Matching powers in a factorization for a sextic double well

(a) A particle on the line has H = −d²/dx² + V with V = 9x⁶ − 12x⁴ + 6x³ − 19x²/4 − 4x (ħ²/2m = 1). E₀ is its lowest energy. Choose the factorization so as to cancel as much of V as possible. Does it give E₀ exactly?
(b) As in (a), with V = 9x⁶ − 12x⁴ + 6x³ − 7x²/2 − 4x.

Bounds are rounded outwards (lower ones down, upper ones up). Gaps and percentages come from the rounded numbers as printed.

(a) For real W(x), integrating ‖ψ′ + Wψ‖² by parts gives H = A†A + U, with A = d/dx + W and U = V + W′ − W². As A†A ≥ 0, E₀ ≥ inf U, and a number lies under U if the difference can be written with no negative term. Take W = ax³ + bx² + kx + s, and cancel the coefficients in U of
  x⁶: 9 − a² = 0, take a = 3
  x⁵: −2ab = −6b = 0, so b = 0
  x⁴: −2ak − b² − 12 = −6k − 12 = 0, so k = −2
  x³: −2as − 2bk + 6 = 6 − 6s = 0, so s = 1

With W = 3x³ − 2x + 1,
  W′ = 9x² − 2 and W² = 9x⁶ − 12x⁴ + 6x³ + 4x² − 4x + 1
  U = x²/4 − 3
  U + 3 = x²/4 ≥ 0
so E₀ ≥ −3, though not with equality, as U isn't constant.

Upper bound. The mean energy of any trial state is at least E₀. Take ψ = φ = e^(−x²), so that ψ′/φ = −2x. Averaging over the normalized φ², x is Gaussian with mean 0 and variance 1/4, so ⟨x⟩ = 0, ⟨x²⟩ = 1/4, ⟨x³⟩ = 0, ⟨x⁴⟩ = 3/16 and ⟨x⁶⟩ = 15/64. Then
  kinetic = ⟨4x²⟩ = 1
  potential = ⟨9x⁶ − 12x⁴ + 6x³ − 19x²/4 − 4x⟩ = 135/64 − 9/4 − 19/16 = −85/64
and E₀ ≤ 1 − 85/64 = −21/64 < −0.32.

A more flexible state does better. Take ψ = (1 + x/2)φ with φ = e^(−3(x + 1)²), so that ψ′/φ = −3x² − 9x − 11/2. Averaging over the normalized φ², x is Gaussian with mean −1 and variance 1/12, so ⟨x⟩ = −1, ⟨x²⟩ = 13/12, ⟨x³⟩ = −5/4, ⟨x⁴⟩ = 73/48, ⟨x⁵⟩ = −31/16, ⟨x⁶⟩ = 1481/576, ⟨x⁷⟩ = −2039/576 and ⟨x⁸⟩ = 34835/6912. Then
  norm = ⟨x²/4 + x + 1⟩ = 13/48 − 1 + 1 = 13/48
  kinetic = ⟨9x⁴ + 54x³ + 114x² + 99x + 121/4⟩ = 219/16 − 135/2 + 247/2 − 99 + 121/4 = 15/16
  potential = ⟨9x⁸/4 + 9x⁷ + 6x⁶ − 21x⁵/2 − 115x⁴/16 + x³/4 − 35x²/4 − 4x⟩ = 34835/3072 − 2039/64 + 1481/96 + 651/32 − 8395/768 − 5/16 − 455/48 + 4 = −1507/1024
and E₀ ≤ (15/16 − 1507/1024)/(13/48) = −1641/832 < −1.97.

So −3.00 ≤ E₀ ≤ −1.97, a gap of 13% of the zero-point energy (8.24). Numerically (uncertified) E₀ ≈ −2.790. On the same scale the lower bound misses it by 2.5%, and the upper bounds −0.32 and −1.97 by 30% and 10%.

(b) Take W = ax³ + bx² + kx + s, and cancel the coefficients in U of
  x⁶: 9 − a² = 0, take a = 3
  x⁵: −2ab = −6b = 0, so b = 0
  x⁴: −2ak − b² − 12 = −6k − 12 = 0, so k = −2
  x³: −2as − 2bk + 6 = 6 − 6s = 0, so s = 1

With W = 3x³ − 2x + 1,
  W′ = 9x² − 2 and W² = 9x⁶ − 12x⁴ + 6x³ + 4x² − 4x + 1
  U = 3x²/2 − 3
  U + 3 = 3x²/2 ≥ 0
so E₀ ≥ −3, though not with equality, as U isn't constant.

It pays to cancel less. For W = 27x³/10 − 8x/5 + 4/5,
  W′ = 81x²/10 − 8/5 and W² = 729x⁶/100 − 216x⁴/25 + 108x³/25 + 64x²/25 − 64x/25 + 16/25
  U = 171x⁶/100 − 84x⁴/25 + 42x³/25 + 51x²/25 − 36x/25 − 56/25
  U + 99/40 = (x − 1/3)²[(171/100)(x² + x/3 − 1)² + (11/25)(x + 125/132)² + 883/92400] + (11/350)(x + 1/18)² ≥ 0
so E₀ ≥ −99/40 > −2.48.

Upper bound. Take ψ = φ = e^(−x²), so that ψ′/φ = −2x. Averaging over the normalized φ², x is Gaussian with mean 0 and variance 1/4, so ⟨x⟩ = 0, ⟨x²⟩ = 1/4, ⟨x³⟩ = 0, ⟨x⁴⟩ = 3/16 and ⟨x⁶⟩ = 15/64. Then
  kinetic = ⟨4x²⟩ = 1
  potential = ⟨9x⁶ − 12x⁴ + 6x³ − 7x²/2 − 4x⟩ = 135/64 − 9/4 − 7/8 = −65/64
and E₀ ≤ 1 − 65/64 = −1/64 < −0.01.

So −2.48 ≤ E₀ ≤ −0.01, a gap of 32% of the zero-point energy (7.64). Numerically (uncertified) E₀ ≈ −1.819. On the same scale the lower bounds −3.00 and −2.48 miss it by 15% and 8.7%, and the upper by 24%.